Two-electron density-matrix bounds for RuO₄, (12e, 12o)

The model geometry is Td, with these bond lengths in Å: each Ru–O 1.71. H is the Coulomb Hamiltonian of 12 electrons in the 12 natural orbitals of a ¹A₁ CASSCF/def2-SVP (core potential on Ru) solution, with 18 inner orbitals (7 a₁, 1 a₂, 5 b₁, 5 b₂) kept full. This finite model is defined by its integrals in double precision, and its lower bounds say nothing about the continuum.

Orbitals (C2v labels; main atomic weights; outer means beyond the valence shells):
1 (a₁): σ(Ru–O1, Ru–O4); O1/O4 2p 66%, Ru 4d 32%
2 (a₂): π(Ru–O2, Ru–O3); O2/O3 2p 59%, Ru 4d 38%
3 (b₁): σ(Ru–O2, Ru–O3); O2/O3 2p 56%, Ru 4d 40%
4 (a₁): σ(Ru–O2, Ru–O3); O2/O3 2p 67%, Ru 4d 26%
5 (a₁): mixed; O1/O4 2p 55%, Ru 4d 38%
6 (b₂): nonbonding; O1/O4 2p 71%, Ru 4d 14%
7 (a₁): π*(Ru–O1, Ru–O4); O1/O4 2p 53%, Ru 4d 37%
8 (b₂): σ*(Ru–O1, Ru–O4); O1/O4 2p 44%, Ru 4d 39%
9 (b₁): σ*(Ru–O2, Ru–O3); O2/O3 2p 45%, Ru 4d 42%
10 (a₁): σ*(Ru–O); Ru 4d 42%, O2/O3 2p 32%
11 (a₂): π*(Ru–O); Ru 4d 48%, O2/O3 2p 40%
12 (a₁): outer Ru s

The determinant Φ with occupations |222222000000⟩ lies at −392.8496 hartree. E is H's lowest singlet eigenvalue, in millihartree (mEh) from there, and −E will be called the correlation energy. How closely does each positivity condition bound E, and what does it forbid?

Energy bounds are rounded outwards (lower ones down, upper ones up). The gaps and percentages that follow come from the printed numbers, and are rounded down where marked ≥.

⟨H⟩ is linear in the one- and two-electron density matrices (the moments), so its minimum under conditions that every state obeys is a lower bound, here certified in interval arithmetic. The minimizing moments are called the optimum. With annihilators a, occupations n = a†a and their total N, ⟨B†B⟩ ≥ 0 for any linear combination B of monomials aa (D), a†a† (Q) or a†a (G). For aaa (T1) or a†aa (T2), the three-electron terms cancel in ⟨B†B + BB†⟩ ≥ 0. The moments are spin-invariant, and obey the sum rules ⟨X(N − 12)⟩ = ⟨XS_z⟩ = 0 for X = 1 or a†a. So the 12 electrons form 21 singlet and 45 triplet pairs, as do the 12 holes. The 1,482 distinct moments fill blocks of these sizes.
operators | A₁ | A₂ | B₁ | B₂
D, Q, spin 0 | 30 | 16 | 16 | 16
D, Q, spin 1 | 18 | 16 | 16 | 16
G, spin 0 | 48 | 32 | 32 | 32
G, spin 1 | 48 | 32 | 32 | 32
T1, spin 1/2 | 158 | 138 | 138 | 138
T1, spin 3/2 | 46 | 58 | 58 | 58
T2, spin 1/2 | 480 | 416 | 416 | 416
T2, spin 3/2 | 204 | 196 | 196 | 196

H couples Φ by V = 167 mEh to a function with occupations |222211110000⟩ that lies Δ = 635 above it, so those two alone reach about Δ/2 − √(V² + Δ²/4) = −41. Full CI (57,168 ¹A₁ functions) gives a state Ψ with the leading weights |222222000000⟩ 0.726, |222211110000⟩ 0.046, |222220200000⟩ 0.040, |221122001100⟩ 0.020, |222202200000⟩ 0.014, |202222000020⟩ 0.013 and occupations 1.961, 1.919, 1.914, 1.912, 1.872, 1.801, 0.221, 0.118, 0.096, 0.092, 0.084, 0.009. Ψ proves E ≤ −312.59 and is numerically exact, so a lower bound's gap to that is its own slack. Among cheaper upper bounds, CISD (199 functions) gives −256, CISDT (1,539 functions) gives −264 and CISDTQ (7,206 functions) gives −305.7.

In the ladder, Pauli caps each spin orbital at one electron. An eigenvalue is the least value of a condition's mean square over B with coefficients of norm 1, and the last column has those below −10⁻⁵ of the next two conditions, at each optimum.
conditions | E ≥ | gap | gap over −E | seconds | eigenvalues
D | −5910 | 5597.41 | 1791% | 1.2 | Q −5.0, G −30
D+Pauli | −5041 | 4728.41 | 1513% | 1.0 | Q −1.0, G −8.8
DQ | −2321 | 2008.41 | 643% | 1.3 | G −4.2, T1 −0.49
DG | −378.6 | 66.01 | 21% | 1.3 | Q −0.077, T1 −0.078
DQG | −366.0 | 53.41 | 17% | 1.4 | T1 −0.033, T2 −0.055
DQG+T1 | −344.7 | 32.11 | 10% | 4.1 | T2 −0.019
DQG+T2 | −318.29 | 5.70 | 1.8% | 36 | –
DQG+T1+T2 | −318.29 | 5.70 | 1.8% | 43 | –

D alone lets orbital 1 [σ(Ru–O1, Ru–O4)] hold 5.49 electrons, and Pauli closes 16% of the D gap.

The D+Pauli optimum violates Q, for example on orbital 1 [σ(Ru–O1, Ru–O4)]. For B = a†₁↑a†₁↓, B†B = (1−n₁↑)(1−n₁↓) = 1 − n₁↑ − n₁↓ + n₁↑n₁↓ has the mean 0.006 in Ψ, but −0.919 in that optimum. In all, Q closes 58% of the D+Pauli gap. Imposing this inequality alone gives E ≥ −4959, or 3.0% of the gain from Q.

The DQ optimum violates G, for example on orbitals 2 [π(Ru–O2, Ru–O3)], 6 [nonbonding], 7 [π*(Ru–O1, Ru–O4)] and 9 [σ*(Ru–O2, Ru–O3)]. Take B₁ = a†₂↑a₆↑ and B₂ = a†₉↓a₇↓.
rounded mean of | Ψ | DQ
B₁†B₁ = (1−n₂↑)n₆↑ = n₆↑ − n₂↑n₆↑ | 0.037 | 0.330
B₂†B₂ = n₇↓(1−n₉↓) = n₇↓ − n₇↓n₉↓ | 0.105 | −0.174
B₁†B₂ = a†₆↑a₂↑a†₉↓a₇↓ = a†₆↑a†₉↓a₇↓a₂↑ | 0.000 | 0.704
The last column's −0.174 for B₂ is already impossible, and the cross term makes it worse. For B = B₁ − B₂, ⟨B†B⟩ = 0.330 − 0.174 − 2×0.704 = −1.252, against 0.142 in Ψ. In all, G closes 97% of the DQ gap. Imposing this 2×2 block alone gives E ≥ −2315, or 0.3% of the gain from G. All of G on these 4 orbitals gives E ≥ −2305, or 0.8% of that gain.

The DG optimum violates Q, for example on orbitals 2 [π(Ru–O2, Ru–O3)] and 11 [π*(Ru–O)]. For B = a†₂↑a†₁₁↑, B†B = (1−n₂↑)(1−n₁₁↑) = 1 − n₂↑ − n₁₁↑ + n₂↑n₁₁↑ has the mean 0.005 in Ψ, but −0.011 in that optimum. In all, Q closes 19% of the DG gap. Imposing this inequality alone gives E ≥ −377.5, or 8.7% of the gain from Q. All of Q on these 2 orbitals gives E ≥ −377.4, or 9.5% of that gain.

The DQG optimum violates T1, for example on orbitals 3, 4 [σ(Ru–O2, Ru–O3)], 7 [π*(Ru–O1, Ru–O4)], 9 [σ*(Ru–O2, Ru–O3)] and 10 [σ*(Ru–O)]. Take B₁ = a₁₀↑a₇↓a₄↑ and B₂ = a₉↑a₇↓a₃↑ (braces are anticommutators).
rounded mean of | Ψ | DQG
{B₁†, B₁} = n₄↑n₇↓n₁₀↑ + (1−n₄↑)(1−n₇↓)(1−n₁₀↑) = 1 − n₄↑ − n₇↓ − n₁₀↑ + n₄↑n₇↓ + n₄↑n₁₀↑ + n₇↓n₁₀↑ | 0.023 | 0.017
{B₂†, B₂} = n₃↑n₇↓n₉↑ + (1−n₃↑)(1−n₇↓)(1−n₉↑) | 0.015 | −0.001
{B₁†, B₂} = [n₇↓ + (1−n₇↓)]a†₄↑a†₁₀↑a₉↑a₃↑ = a†₄↑a†₁₀↑a₉↑a₃↑ | 0.015 | 0.011
The last column's −0.001 for B₂ is already impossible, and the cross term makes it worse. For B = B₁ − 2B₂, ⟨B†B + BB†⟩ = 0.017 − 4×0.001 − 4×0.011 = −0.031, against 0.023 in Ψ. In all, T1 closes 40% of the DQG gap. Imposing this 2×2 block alone gains next to nothing. All of T1 on these 5 orbitals gives E ≥ −365.6, or 1.9% of the gain from T1.

The DQG optimum violates T2, for example on orbitals 2 [π(Ru–O2, Ru–O3)], 5 [mixed], 6 [nonbonding], 7 [π*(Ru–O1, Ru–O4)], 8 [σ*(Ru–O1, Ru–O4)] and 11 [π*(Ru–O)]. Take B₁ = a†₈↓a₆↑a₂↑, B₂ = a†₅↓a₇↑a₂↑ and B₃ = a†₂↓a₁₁↑a₂↑.
rounded mean of | Ψ | DQG
{B₁†, B₁} = n₂↑n₆↑(1−n₈↓) + (1−n₂↑)(1−n₆↑)n₈↓ = n₈↓ + n₂↑n₆↑ − n₂↑n₈↓ − n₆↑n₈↓ | 0.837 | 0.864
{B₂†, B₂} = n₂↑(1−n₅↓)n₇↑ + (1−n₂↑)n₅↓(1−n₇↑) | 0.071 | 0.061
{B₃†, B₃} = n₂↑(1−n₂↓)n₁₁↑ + (1−n₂↑)n₂↓(1−n₁₁↑) | 0.006 | 0.002
{B₁†, B₂} = [n₂↑ + (1−n₂↑)]a†₅↓a†₆↑a₈↓a₇↑ = a†₅↓a†₆↑a₈↓a₇↑ | 0.114 | 0.115
{B₁†, B₃} = −[n₂↑ + (1−n₂↑)]a†₂↓a†₆↑a₁₁↑a₈↓ = −a†₂↓a†₆↑a₁₁↑a₈↓ | 0.019 | 0.053
{B₂†, B₃} = −[n₂↑ + (1−n₂↑)]a†₂↓a†₇↑a₁₁↑a₅↓ = −a†₂↓a†₇↑a₁₁↑a₅↓ | −0.001 | −0.015
For B = B₁ − 2B₂ − 6B₃, the last column gives ⟨B†B + BB†⟩ = 0.864 + 4×0.061 + 36×0.002 − 4×0.115 − 12×0.053 − 24×0.015 = −0.276, against 0.629 in Ψ. In all, T2 closes 89% of the DQG gap. Imposing this 3×3 block alone gives E ≥ −365.8, or 0.4% of the gain from T2. All of T2 on these 6 orbitals gives E ≥ −364.1, or 4.0% of that gain.

The DQG+T1 optimum violates T2, for example on orbitals 2 [π(Ru–O2, Ru–O3)], 3 [σ(Ru–O2, Ru–O3)], 5 [mixed], 6 [nonbonding], 7 [π*(Ru–O1, Ru–O4)], 8 [σ*(Ru–O1, Ru–O4)], 9 [σ*(Ru–O2, Ru–O3)] and 11 [π*(Ru–O)]. Take B₁ = a†₈↓a₆↑a₂↑, B₂ = a†₅↓a₇↑a₂↑, B₃ = a†₃↓a₉↑a₂↑ and B₄ = a†₂↓a₁₁↑a₂↑.
rounded mean of | Ψ | DQG+T1
{B₁†, B₁} = n₂↑n₆↑(1−n₈↓) + (1−n₂↑)(1−n₆↑)n₈↓ = n₈↓ + n₂↑n₆↑ − n₂↑n₈↓ − n₆↑n₈↓ | 0.8374 | 0.8331
{B₂†, B₂} = n₂↑(1−n₅↓)n₇↑ + (1−n₂↑)n₅↓(1−n₇↑) | 0.0714 | 0.0640
{B₃†, B₃} = n₂↑(1−n₃↓)n₉↑ + (1−n₂↑)n₃↓(1−n₉↑) | 0.0455 | 0.0585
{B₄†, B₄} = n₂↑(1−n₂↓)n₁₁↑ + (1−n₂↑)n₂↓(1−n₁₁↑) | 0.0061 | 0.0044
{B₁†, B₂} = [n₂↑ + (1−n₂↑)]a†₅↓a†₆↑a₈↓a₇↑ = a†₅↓a†₆↑a₈↓a₇↑ | 0.1142 | 0.1171
{B₁†, B₃} = −[n₂↑ + (1−n₂↑)]a†₃↓a†₆↑a₉↑a₈↓ = −a†₃↓a†₆↑a₉↑a₈↓ | −0.0054 | −0.0185
{B₁†, B₄} = −[n₂↑ + (1−n₂↑)]a†₂↓a†₆↑a₁₁↑a₈↓ = −a†₂↓a†₆↑a₁₁↑a₈↓ | 0.0190 | 0.0379
{B₂†, B₃} = −[n₂↑ + (1−n₂↑)]a†₃↓a†₇↑a₉↑a₅↓ = −a†₃↓a†₇↑a₉↑a₅↓ | −0.0044 | −0.0093
{B₂†, B₄} = −[n₂↑ + (1−n₂↑)]a†₂↓a†₇↑a₁₁↑a₅↓ = −a†₂↓a†₇↑a₁₁↑a₅↓ | −0.0007 | −0.0056
{B₃†, B₄} = −[n₂↑ + (1−n₂↑)]a†₂↓a†₉↑a₁₁↑a₃↓ = −a†₂↓a†₉↑a₁₁↑a₃↓ | 0.0067 | 0.0112
For B = B₁ − 2B₂ + 2B₃ − 10B₄, the last column gives ⟨B†B + BB†⟩ = 0.8331 + 4×0.0640 + 4×0.0585 + 100×0.0044 − 4×0.1171 − 4×0.0185 − 20×0.0379 + 8×0.0093 − 40×0.0056 − 40×0.0112 = −0.1349, against 0.7958 in Ψ. In all, T2 closes 82% of the DQG+T1 gap. Imposing this 4×4 block alone gains next to nothing. All of T2 on these 8 orbitals gives E ≥ −344.4, or 1.1% of the gain from T2.

The optima's moments, here and above, are uncertified. In this selection, n with no arrow counts both spins, and S is an orbital's spin.
rounded mean of | Ψ | DQG+T1+T2 | DQG+T1 | DQG | DQ
n₁ | 1.961 | 1.957 | 1.948 | 1.940 | 1.291
n₂ | 1.919 | 1.910 | 1.904 | 1.896 | 1.058
n₃ | 1.914 | 1.909 | 1.891 | 1.891 | 1.027
n₄ | 1.912 | 1.906 | 1.886 | 1.886 | 1.089
n₅ | 1.872 | 1.867 | 1.858 | 1.853 | 1.096
n₆ | 1.801 | 1.794 | 1.767 | 1.761 | 1.025
n₇ | 0.221 | 0.225 | 0.252 | 0.253 | 0.989
n₈ | 0.118 | 0.122 | 0.129 | 0.133 | 0.984
n₉ | 0.096 | 0.102 | 0.114 | 0.119 | 0.988
n₁₀ | 0.092 | 0.099 | 0.110 | 0.116 | 0.977
n₁₁ | 0.084 | 0.098 | 0.132 | 0.142 | 0.986
n₁₂ | 0.009 | 0.009 | 0.009 | 0.012 | 0.490
a†₇↑a†₇↓a₆↓a₆↑ | −0.196 | −0.194 | −0.213 | −0.221 | 0.214
a†₁₁↑a†₁₁↓a₂↓a₂↑ | −0.129 | −0.134 | −0.154 | −0.148 | −0.210
a†₇↑a†₇↓a₅↓a₅↑ | −0.122 | −0.123 | −0.125 | −0.137 | −0.158
S₅·S₆ | −0.040 | −0.040 | −0.039 | −0.038 | 0.143
S₇·S₈ | −0.037 | −0.037 | −0.035 | −0.037 | 0.139

So −318.29 ≤ E ≤ −312.59. CISD provably holds at least 256/366.0 ≥ 69.9% of the correlation energy by DQG, and 256/318.29 ≥ 80.4% by DQG+T1+T2.